Rydberg blockade on a 25-site patch of the kagome lattice, at detuning Δ = 3

25 atoms sit on a triangular grid of spacing 1 (dots are empty):
 .   .   .   1   2   .
   .   3   .   4   .
 5   6   7   8   9  10
  11   .  12   .  13
14  15  16  17  18  19
   .  20   .  21   .
 .  22  23  24  25   .
A radius of 2.3 blockades 115 pairs. No such pair may be doubly excited. In units of half the Rabi frequency, H = −Σ σˣᵢ − Δk on the allowed configurations, where k counts excited atoms and Δ = 3. Bound the lowest energy E₀.

Bounds, including those on Hψ/ψ, ⟨k⟩ and the cliques' levels, are rounded outwards (lower ones down, upper ones up) unless marked ≈. Widths come from the printed bounds.

Keeping the blockade only inside the cliques {1,2,4,8}, {3,6,7,11,12}, {5}, {9,10,13,18,19}, {14,15,16,20,22}, {17,21,23,24,25} enlarges the space, which can only lower the energy. Each clique is then a superatom whose drive grows as √size, with lowest level −(3 + √(9 + 4×5))/2 > −4.193, −(3 + √(9 + 4×4))/2 = −4 and −(3 + √(9 + 4×1))/2 > −3.303, so E₀ ≥ −4×4.193 − 4 − 3.303 = −24.075.

Off-diagonal elements are ≤ 0, so E₀ ≥ min Hψ/ψ for any ψ > 0 (Barta). The N(k) configurations with k excitations leave at most F(k) atoms free to be excited. Take ψ = 0.96ᵏ. Then Hψ/ψ (last column) is lowest for an excited set that leaves the most free:
k | N | such a set | its free atoms | F | −k/0.96 − 3k − 0.96F ≥
0 | 1 | {} | {1…25} | 25 | −24
1 | 25 | {2} | {3,5,6,7,11…25} | 19 | −22.29
2 | 185 | {1,10} | {5,6,11,12,14,15,16,17,20…25} | 14 | −21.53
3 | 480 | {2,13,25} | {3,5,6,7,11,14,15,16,20,22} | 10 | −21.73
4 | 382 | {2,3,13,25} | {14,15,16,20,22} | 5 | −20.97
5 | 65 | {1,5,10,12,22} | {25} | 1 | −21.17
6 | 1 | {1,5,10,12,22,25} | {} | 0 | −24.25
So this ψ gives E₀ ≥ −24.25. From above, ψ = 30ᵏ weights the rows by N×900ᵏ, mostly k = 5 (6.7%) and k = 6 (93.2%). The unrounded weights give ⟨k⟩ ≥ 5.9317, so E₀ ≤ −(3 + 2/30)⟨k⟩ ≤ −18.19.

Now let ψ be any function of k. Barta gives E₀ ≥ −21.51 if every ratio r(k) = ψ(k+1)/ψ(k) has F(k)r(k) ≤ 21.51 − 3k − k/r(k−1). Rounding each down:
  r(0) = 21.51/25 → 0.86
  r(1) = (21.51 − 3 − 1/0.86)/19 → 0.913
  r(2) = (21.51 − 6 − 2/0.913)/14 → 0.951
  r(3) = (21.51 − 9 − 3/0.951)/10 → 0.935
  r(4) = (21.51 − 12 − 4/0.935)/5 → 1.046
  r(5) = (21.51 − 15 − 5/1.046)/1 → 1.729
and finally 21.51 − 18 − 6/1.729 ≈ 0.040 ≥ 0. This is a tridiagonal eigenproblem with squared off-diagonals (k+1)F(k) = 25, 38, 42, 40, 25, 6. Rayleigh's upper bound replaces F(k) by its mean (k+1)N(k+1)/N(k), giving 25, 2²×185/25 ≈ 29.6, 3²×480/185 ≈ 23.4, 4²×382/480 ≈ 12.7, 5²×65/382 ≈ 4.25, 6²×1/65 ≈ 0.554.

Barta's and Rayleigh's bounds, each optimized separately, with parameters counted after symmetry and widths relative to the 1.8451 that driving provably gains below −18:
  ψ(k), from the two tridiagonal eigenvalues (6 parameters): [−21.5015, −18.2431], 177%
  a factor per excited atom (25 parameters, 0.1 s): [−21.4650, −19.8429], 88%
  × a function of k (30 parameters, 0.3 s): [−20.1501, −19.8438], 17%
  × a factor per free atom (55 parameters, 0.5 s): [−19.8901, −19.8450], 2.4%
  eigenvector (all 1139 configurations): [−19.8452, −19.8451]

With 55 parameters, the ψ found by minimizing ⟨H⟩ has min Hψ/ψ ≈ −24.34, while Barta's best ψ has ⟨H⟩ ≈ −19.79.

Eigenvectors also give E₀ ≥ −18.4922 at Δ = 2.75 and −21.2186 at 3.25. By concavity in Δ, the ground state's ⟨k⟩ lies between 4(19.8451 − 18.4922) = 5.4116 and 4(21.2186 − 19.8451) = 5.494. So a measurement finds the one maximum independent set with probability ≥ ⟨k⟩ − 5 ≥ 0.4116 (numerically 0.57).